Seven protons in the 0i13/2 shell with a 1/r repulsion: bounds on the lowest I = 1/2 level

Seven protons occupy one j = 13/2 orbit, a finite basis of 14 states. In MeV,
H = 2 n₀ + 1.76 n₂ + 1.59 n₄ + 1.49 n₆ + 1.43 n₈ + 1.41 n₁₀ + 1.47 n₁₂,
where n_J counts the pairs of angular momentum J = 0, 2, …, 12. The pair energies are the matrix elements of 1/r between oscillator orbitals, scaled and rounded. Bound E, the lowest of the three levels with total spin I = 1/2.

Bounds are rounded outwards (lower ones down, upper ones up), and the certificate's collected terms down. Gaps and percentages come from the printed numbers.

⟨H⟩ depends only on the mean n_J ≥ 0, so minimizing it under any conditions that every state obeys bounds E from below. There are 7·6/2 = 21 pairs, so E ≥ 21·1.41 = 29.61. Written as a sum over pairs, I² fixes X = 6 n₂ + 20 n₄ + 42 n₆ + 72 n₈ + 110 n₁₀ + 156 n₁₂ at I(I + 1) + 7·5·j(j + 1) = 3/4 + 6825/4 = 1707. These sum rules give 29.927, at n₈ = 603/38 and n₁₀ = 195/38.

The square of the rank-k multipole operator (k = 2, …, 13) can't be negative. Recoupled into pairs, it is G_k = 7 + 2 Σ R_k(J) n_J ≥ 0, with R_k(J) = −14{13/2 13/2 J; 13/2 13/2 k} (a 6j symbol). With v particles unpaired (the seniority), the quasi-spin Casimir gives n₀ = (7 − v)(9 − v)/28. The levels divide into 1 with v = 5 and 2 with v = 7, so n₀ ≤ 2/7.

Of these 13 inequalities the minimum violates four. Each step imposes the violated one that raises the bound most. Bounds come from the unrounded minima.
1. G₂ = 7 + (260 n₀ + 213 n₂ + 115 n₄ − 6 n₆ − 106 n₈ − 125 n₁₀ + 13 n₁₂)/130 is −10.9 there. Imposing G₂ ≥ 0 gives E ≥ 30.663, at n₆ ≈ 10.91, n₁₀ ≈ 7.07 and n₁₂ ≈ 3.02. In its place, G₁₀ (which was −4.8) would give 30.136, G₉ (which was −4.7) would give 30.067 and G₅ (which was −0.76) would give 29.946.
2. G₁₁ ≈ 7 − 2 n₀ + 0.6231 n₂ + 0.224 n₄ − 0.8221 n₆ − 0.3367 n₈ − 0.0335 n₁₀ − 0.0007 n₁₂ is −2.21 there. Imposing G₁₁ ≥ 0 gives E ≥ 30.704, at n₄ ≈ 1.28, n₆ ≈ 4.64, n₈ ≈ 10.30 and n₁₂ ≈ 4.77. In its place, G₇ (which was −5.1) would give 30.664.
3. G₅ = 7 − (184756 n₀ + 39083 n₂ − 81415 n₄ − 2886 n₆ + 64614 n₈ − 60159 n₁₀ + 73931 n₁₂)/92378 is −2.75 there. Imposing G₅ ≥ 0 gives E ≥ 30.705, at n₄ ≈ 1.32, n₆ ≈ 5.37, n₈ ≈ 8.40, n₁₀ ≈ 1.57 and n₁₂ ≈ 4.35.
Now all 13 hold. For a certificate, subtract the conditions with rounded multipliers, collect terms, and give all 21 pairs the lowest coefficient:
H ≥ H − 0.0744 G₂ − 0.0204 G₁₁ − 0.000342 G₅ + 0.000415 (X − 1707)
≥ −1.37440 + 1.89268 n₀ + 1.62802 n₂ + 1.52761 n₄ + 1.52762 n₆ + 1.52765 n₈ + 1.52764 n₁₀ + 1.52758 n₁₂
≥ −1.37440 + 21·1.52758 ≥ 30.704. The unrounded certificate, which isn't printed, proves the stronger 30.705.
Leaving out one group at a time, the linear program falls to 30.067 without the even-rank G_k and to 30.663 without the odd-rank G_k, and can spare seniority.

Trial states in this sector bound E from above. The one of seniority 5, with n_J ≈ 0.29, 2.05, 1.75, 3.62, 4.10, 4.85, 4.35, gives E ≤ 31.442. One of greatest G₂, with n_J ≈ 0, 2.29, 2.86, 2.57, 4.35, 3.86, 5.06, gives E ≤ 31.523. The best I = 1/2 vector in 169 determinants (50 ms), with n_J ≈ 0, 0.64, 2.06, 5.17, 4.67, 4.60, 3.86, gives E ≤ 30.944. The best vector's excess of 0.240 MeV over 30.704 comes from the certificate's terms (multiplier times value in the unrounded state), led by 0.0744·1.79 for G₂ (55%), 0.10044·0.639 for n₂ (27%) and 0.0204·1.88 for G₁₁ (16%).

For O of the form a†a†a† (T1) or a†a†a (T2), the three-body terms of O†O + OO† ≥ 0 cancel, which leaves 34 matrix conditions on the n_J, of size ≤ 7. Step 3 violates 19, above all T2 at rank 9/2. That one implies −119 n₀ + 127 n₂ + 138 n₄ − 37 n₆ − 23 n₈ + 53 n₁₀ − 31 n₁₂ ≥ 0, where step 3 has −261, and this cut alone gives 30.707. With all 34, a minimum (uncertified) has n_J ≈ 0.01, 0.61, 2.27, 4.76, 4.38, 5.58, 3.39.
conditions | E ≥ | gap | time
sum rules | 29.927 | 172% | <1 ms
linear program | 30.705 | 41% | 2 ms
+ T1 | 30.893 | 8.6% | 20 ms
+ T2 | 30.908 | 6.1% | 60 ms
Gaps to the upper bound are shares of the 0.59 MeV spread of the pair energies. So 30.908 ≤ E ≤ 30.944 MeV, with the lower bound from the T2 row, whose own certificate isn't printed.

Adding ⟨H⟩ ≤ 30.95 and extremizing each n_J encloses its mean in the true lowest state.
J | linear program | + T1, T2
0 | 0.00 to 0.29 | 0.00 to 0.13
2 | 0.00 to 1.96 | 0.45 to 0.89
4 | 0.00 to 5.53 | 1.53 to 3.46
6 | 0.78 to 8.11 | 3.24 to 5.85
8 | 0.86 to 10.17 | 2.82 to 6.31
10 | 0.43 to 11.55 | 3.08 to 7.82
12 | 1.06 to 5.44 | 2.58 to 4.33